Stability against breakup of charges (−1, +2, +1, −1, −2) of masses (10, 2, 1, 1, 1) in a plane

Five point charges move in a continuous plane, with H = Σ pᵢ²/2mᵢ + Σᵢ<ⱼ qᵢqⱼ/rᵢⱼ and ħ = 1. Particles 1 to 5 have charges −1, +2, +1, −1, −2 and masses 10, 2, 1, 1, 1. E is the bottom of the spectrum, at zero total momentum. Labels such as 12 name groups of particles. Is there a bound state, and by how much?

All bounds are rounded outwards (lower ones down, upper ones up). Percentages come from the printed numbers and, except the first trial function's, are rounded down.

By the HVZ theorem the continuum starts at the lowest breakup into two fragments. A trial energy proves binding only against lower bounds on those. A fragment with no attraction counts as 0, and a pair with attraction −g/r and ν = 1/mᵢ + 1/mⱼ has −2g²/ν. Triples are bounded below by a verified local energy (Barta) or by their pairs, and quadruples by a splitting into triples. Upper bounds come from Gaussians or from their own breakups. Rounded outwards:
12: g = 2, ν = 0.6, energy [−13.3334, −13.3333]
13: g = 1, ν = 1.1, energy [−1.8182, −1.8181]
24: g = 2, ν = 1.5, energy [−5.3334, −5.3333]
25: g = 4, ν = 1.5, energy [−21.3334, −21.3333]
34: g = 1, ν = 2, energy −1
35: g = 2, ν = 2, energy −4
123: [−13.3572, −13.3333], not shown to be below its pair 12
124: [−15.3535, −15.2855], at least 14% below its pair 12
125: [−23.5138, −23.3555], at least 9.4% below its pair 25
134: [−1.8330, −1.8255], at least 0.40% below its pair 13
135: [−4.0059, −4.0000], not shown to be below its pair 35
234: [−5.3412, −5.3333], not shown to be below its pair 24
235: [−21.3956, −21.3333], not shown to be below its pair 25
245: [−21.3772, −21.3333], not shown to be below its pair 25
345: [−4.0066, −4.0000], not shown to be below its pair 35
1234: [−15.6414, −15.2926]
1235: [−26.9189, −25.2565]
1245: [−23.9468, −23.3555]
1345: [−4.0076, −4.0000]
2345: [−22.9428, −22.3666]

The breakups are:
fragments | their charges | energy
1235 + 4 | 0, −1 | [−26.9189, −25.2565]
125 + 34 | −1, 0 | [−24.5138, −24.3555]
1245 + 3 | −2, +1 | [−23.9468, −23.3555]
134 + 25 | −1, 0 | [−23.1664, −23.1588]
245 + 13 | −1, 0 | [−23.1954, −23.1514]
2345 + 1 | 0, −1 | [−22.9428, −22.3666]
235 + 14 | +1, −2 | [−21.3956, −21.3333]
124 + 35 | 0, −1 | [−19.3535, −19.2855]
345 + 12 | −2, +1 | [−17.3400, −17.3333]
1234 + 5 | +1, −2 | [−15.6414, −15.2926]
123 + 45 | +2, −3 | [−13.3572, −13.3333]
135 + 24 | −2, +1 | [−9.3393, −9.3333]
234 + 15 | +2, −3 | [−5.3412, −5.3333]
1345 + 2 | −3, +2 | [−4.0076, −4.0000]
145 + 23 | −4, +3 | 0
The lowest is 1235 + 4.

A first trial function is exp(−Σ aᵢⱼrᵢⱼ²), with a₁₂ = 0.12, a₁₃ = 1.3, a₂₄ = 0.019, a₂₅ = 11, a₃₄ = 0.0026, a₃₅ = 0.016 and the rest zero. Its kinetic energy is Σaν ≈ (0.12 × 0.6 + 1.3 × 1.1 + 0.019 × 1.5 + 11 × 1.5 + 0.0026 × 2 + 0.016 × 2) ≈ 18.07. Each ⟨1/r⟩ is √(2π/Ω), where Ω is the pair's resistance in a network of conductances aᵢⱼ: Ω₁₂ = 7.246, Ω₁₃ = 0.7600, Ω₁₄ = 51.93, Ω₁₅ = 7.316, Ω₂₃ = 7.805, Ω₂₄ = 46.41, Ω₂₅ = 0.09079, Ω₃₄ = 52.34, Ω₃₅ = 7.873, Ω₄₅ = 46.50. The potential energy is −2 × 0.9312 − 2.875 + 0.3478 + 2 × 0.9267 + 2 × 0.8972 − 2 × 0.3679 − 4 × 8.319 − 0.3465 − 2 × 0.8933 + 2 × 0.3676 ≈ −36.15. The total, about −18.08, is 33% short of −26.9189.

Sums of such Gaussians, with every aᵢⱼ locally optimized as a random search adds terms, under a growing cap on their widths, give in ball arithmetic the upper bounds U. Margins are relative, and rounded down.
Gaussians | U | margin below −26.9189 | below −25.2565 (no proof) | seconds
1 | −18.17 | −32.6% | −28.1% | 0.1
4 | −22.70 | −15.7% | −10.2% | 0.4
12 | −23.12 | −14.2% | −8.46% | 1.2
35 | −25.1862 | −6.44% | −0.279% | 2.6
100 | −25.2583 | −6.17% | 0.00712% | 6.1
300 | −25.2645 | −6.15% | 0.0316% | 30

The best U is 0.0080 below the fragments' own upper bound, but two upper bounds prove nothing. Binding stays unproved until 1235 + 4 can be shown to lie above −25.2645. A separate splitting of H into triples gives E ≥ −29.001, so the binding energy is at most 3.75.

In the last trial state (⟨1/r⟩ is rounded so as to raise the energy, and ⟨r⟩ is uncertified):
pairs | qᵢqⱼ | ⟨1/r⟩ | ⟨r⟩ | ⟨r⟩ of the pair alone
12 | −2 | 10.030 | 0.227 | 0.150
13 | −1 | 3.1928 | 0.580 | 0.550
14 | +1 | 0.061132 | 26.9 | –
15 | +2 | 4.8190 | 0.332 | –
23 | +2 | 2.6661 | 0.619 | –
24 | −2 | 0.061463 | 26.9 | 0.375
25 | −4 | 9.0028 | 0.234 | 0.188
34 | −1 | 0.062946 | 26.9 | 1.00
35 | −2 | 3.1151 | 0.614 | 0.500
45 | +2 | 0.060935 | 26.9 | –